Both bounds from the moments of r₁₂: masses 2 and 1 with the repulsion e^(−r/2)/(6r)

In the 3D continuum, two particles around a fixed centre have, in scaled units,
H = p₁²/4 + p₂²/2 − 1/r₁ − 1/r₂ + V, with V = e^(−r₁₂/2)/(6r₁₂).
Bound the lowest energy E.

Final and intermediate bounds are rounded outwards (lower ones down, upper ones up), with their terms rounded in the safe direction and Δ down. Gaps come from the printed bounds.

1. The bare state. Without V the ground state is φ = exp(−2r₁ − r₂), at −3/2, and the next level is 3/8 higher. That alone gives E ≥ −1.5. Convolving the two clouds gives u = r₁₂ the density −(128u/27 − 64u²/9)e^(−2u) + (128u/27 + 32u²/9)e^(−4u), so
⟨u⟩ = 185/108, ⟨u²⟩ = 15/4, ⟨u³⟩ = 1439/144, ⟨u⁴⟩ = 1005/32;
⟨ue^(u/2)⟩ ≈ 5.98196, ⟨u²e^(u/2)⟩ ≈ 17.2080, ⟨u³e^(u/2)⟩ ≈ 60.3811, ⟨u⁴e^(u/2)⟩ ≈ 250.425, ⟨u⁵e^(u/2)⟩ ≈ 1199.97;
⟨e^(−u/2)/u⟩ = 8576/18225, ⟨e^(−u/2)⟩ ≈ 0.463851, ⟨ue^(−u/2)⟩ ≈ 0.641526, ⟨u²e^(−u/2)⟩ ≈ 1.13506, ⟨u³e^(−u/2)⟩ ≈ 2.44321.

2. Lower bounds. For any f(u), write ⟨f⟩φ as fφ plus a part orthogonal to φ. A state's overlap with the first is limited by its ⟨V⟩, and with the second by its excitation energy, through Cauchy–Schwarz. So E ≥ −3/2 + Δ whenever 0 < Δ < 3/8 and ⟨f⟩²/Δ ≥ ⟨f²/V⟩ + Var f/(3/8 − Δ).
f = 1 is Bazley's choice: ⟨1/V⟩ ≤ 35.892 allows Δ = 0.02786, so E ≥ −1.47214.
f = 1 − 0.22u: f² = 1 − 0.44u + 0.0484u², ⟨f⟩ ≥ 0.62314, ⟨f²/V⟩ ≤ 7.9974 and Var f ≤ 0.03949. As 0.62314²/0.04783 ≥ 7.9974 + 0.03949/(3/8 − 0.04783), E ≥ −1.45217.
f = 1 − 0.42u + 0.042u²: f² = 1 − 0.84u + 0.2604u² − 0.03528u³ + 0.001764u⁴, ⟨f⟩ ≥ 0.43805, ⟨f²/V⟩ ≤ 3.1934 and Var f ≤ 0.04857. As 0.43805²/0.05734 ≥ 3.1934 + 0.04857/(3/8 − 0.05734), E ≥ −1.44266.

3. Upper bounds. The trial state g(u)φ lies ⟨(3/4)g′² + Vg²⟩/⟨g²⟩ above −3/2.
g = 1: E ≤ −3/2 + 0.078428 ≤ −1.42157.
g = 1 + 0.09u: g² = 1 + 0.18u + 0.0081u² and g′² = 0.0081, so E ≤ −3/2 + (0.006075 + 0.093209)/1.3387 ≤ −1.42583.
A quadratic term would gain less than 0.0002 (uncertified).

Result: −1.44266 ≤ E ≤ −1.42583. Relative to the trial energy's rise above step 1, 0.07417, the gaps are 62.4% (constant f), 35.5% (linear f) and 22.7% (quadratic f).

Second case. Two particles around a fixed centre have, in scaled units,
H = p₁²/4 + p₂²/2 − 1/r₁ − 1/r₂ + V, with V = e^(−r₁₂/2)/(10r₁₂).

1. The bare state. Without V the ground state is φ = exp(−2r₁ − r₂), at −3/2, and the next level is 3/8 higher. That alone gives E ≥ −1.5. Convolving the two clouds gives u = r₁₂ the density −(128u/27 − 64u²/9)e^(−2u) + (128u/27 + 32u²/9)e^(−4u), so
⟨u⟩ = 185/108, ⟨u²⟩ = 15/4, ⟨u³⟩ = 1439/144, ⟨u⁴⟩ = 1005/32;
⟨ue^(u/2)⟩ ≈ 5.981961, ⟨u²e^(u/2)⟩ ≈ 17.20799, ⟨u³e^(u/2)⟩ ≈ 60.38106, ⟨u⁴e^(u/2)⟩ ≈ 250.4254, ⟨u⁵e^(u/2)⟩ ≈ 1199.973;
⟨e^(−u/2)/u⟩ = 8576/18225, ⟨e^(−u/2)⟩ ≈ 0.4638512, ⟨ue^(−u/2)⟩ ≈ 0.6415256, ⟨u²e^(−u/2)⟩ ≈ 1.135059, ⟨u³e^(−u/2)⟩ ≈ 2.443210.

2. Lower bounds. Now E ≥ −3/2 + Δ whenever 0 < Δ < 3/8 and ⟨f⟩²/Δ ≥ ⟨f²/V⟩ + Var f/(3/8 − Δ).
f = 1 is Bazley's choice: ⟨1/V⟩ ≤ 59.820 allows Δ = 0.01671, so E ≥ −1.48329.
f = 1 − 0.22u: f² = 1 − 0.44u + 0.0484u², ⟨f⟩ ≥ 0.62314, ⟨f²/V⟩ ≤ 13.329 and Var f ≤ 0.03949. As 0.62314²/0.02888 ≥ 13.329 + 0.03949/(3/8 − 0.02888), E ≥ −1.47112.
f = 1 − 0.43u + 0.043u²: f² = 1 − 0.86u + 0.2709u² − 0.03698u³ + 0.001849u⁴, ⟨f⟩ ≥ 0.42467, ⟨f²/V⟩ ≤ 4.9834 and Var f ≤ 0.05091. As 0.42467²/0.03513 ≥ 4.9834 + 0.05091/(3/8 − 0.03513), E ≥ −1.46487.

3. Upper bounds. The trial state g(u)φ lies ⟨(3/4)g′² + Vg²⟩/⟨g²⟩ above −3/2.
g = 1: E ≤ −3/2 + 0.047057 ≤ −1.45294.
g = 1 + 0.05u: g² = 1 + 0.1u + 0.0025u² and g′² = 0.0025, so E ≤ −3/2 + (0.001875 + 0.051856)/1.1806 ≤ −1.45448.
A quadratic term would gain less than 0.00008 (uncertified).

Result: −1.46487 ≤ E ≤ −1.45448. Relative to the trial energy's rise above step 1, 0.04552, the gaps are 63.3% (constant f), 36.6% (linear f) and 22.8% (quadratic f).

Third case. Two particles around a fixed centre have, in scaled units,
H = p₁²/4 + p₂²/2 − 1/r₁ − 1/r₂ + V, with V = e^(−r₁₂/2)/(20r₁₂).

1. The bare state. As in the last case.

2. Lower bounds. Now E ≥ −3/2 + Δ whenever 0 < Δ < 3/8 and ⟨f⟩²/Δ ≥ ⟨f²/V⟩ + Var f/(3/8 − Δ).
f = 1 is Bazley's choice: ⟨1/V⟩ ≤ 119.64 allows Δ = 0.00835, so E ≥ −1.49165.
f = 1 − 0.22u: f² = 1 − 0.44u + 0.0484u², ⟨f⟩ ≥ 0.62314, ⟨f²/V⟩ ≤ 26.658 and Var f ≤ 0.03949. As 0.62314²/0.01450 ≥ 26.658 + 0.03949/(3/8 − 0.01450), E ≥ −1.4855.
f = 1 − 0.43u + 0.043u²: f² = 1 − 0.86u + 0.2709u² − 0.03698u³ + 0.001849u⁴, ⟨f⟩ ≥ 0.42467, ⟨f²/V⟩ ≤ 9.9668 and Var f ≤ 0.05091. As 0.42467²/0.01783 ≥ 9.9668 + 0.05091/(3/8 − 0.01783), E ≥ −1.48217.

3. Upper bounds. The trial state g(u)φ lies ⟨(3/4)g′² + Vg²⟩/⟨g²⟩ above −3/2.
g = 1: E ≤ −3/2 + 0.023529 ≤ −1.47647.
g = 1 + 0.02u: g² = 1 + 0.04u + 0.0004u² and g′² = 0.0004, so E ≤ −3/2 + (0.0003 + 0.024469)/1.0700 ≤ −1.47685.
A quadratic term would gain less than 0.00004 (uncertified).

Result: −1.48217 ≤ E ≤ −1.47685. Relative to the trial energy's rise above step 1, 0.02315, the gaps are 63.9% (constant f), 37.4% (linear f) and 23.0% (quadratic f).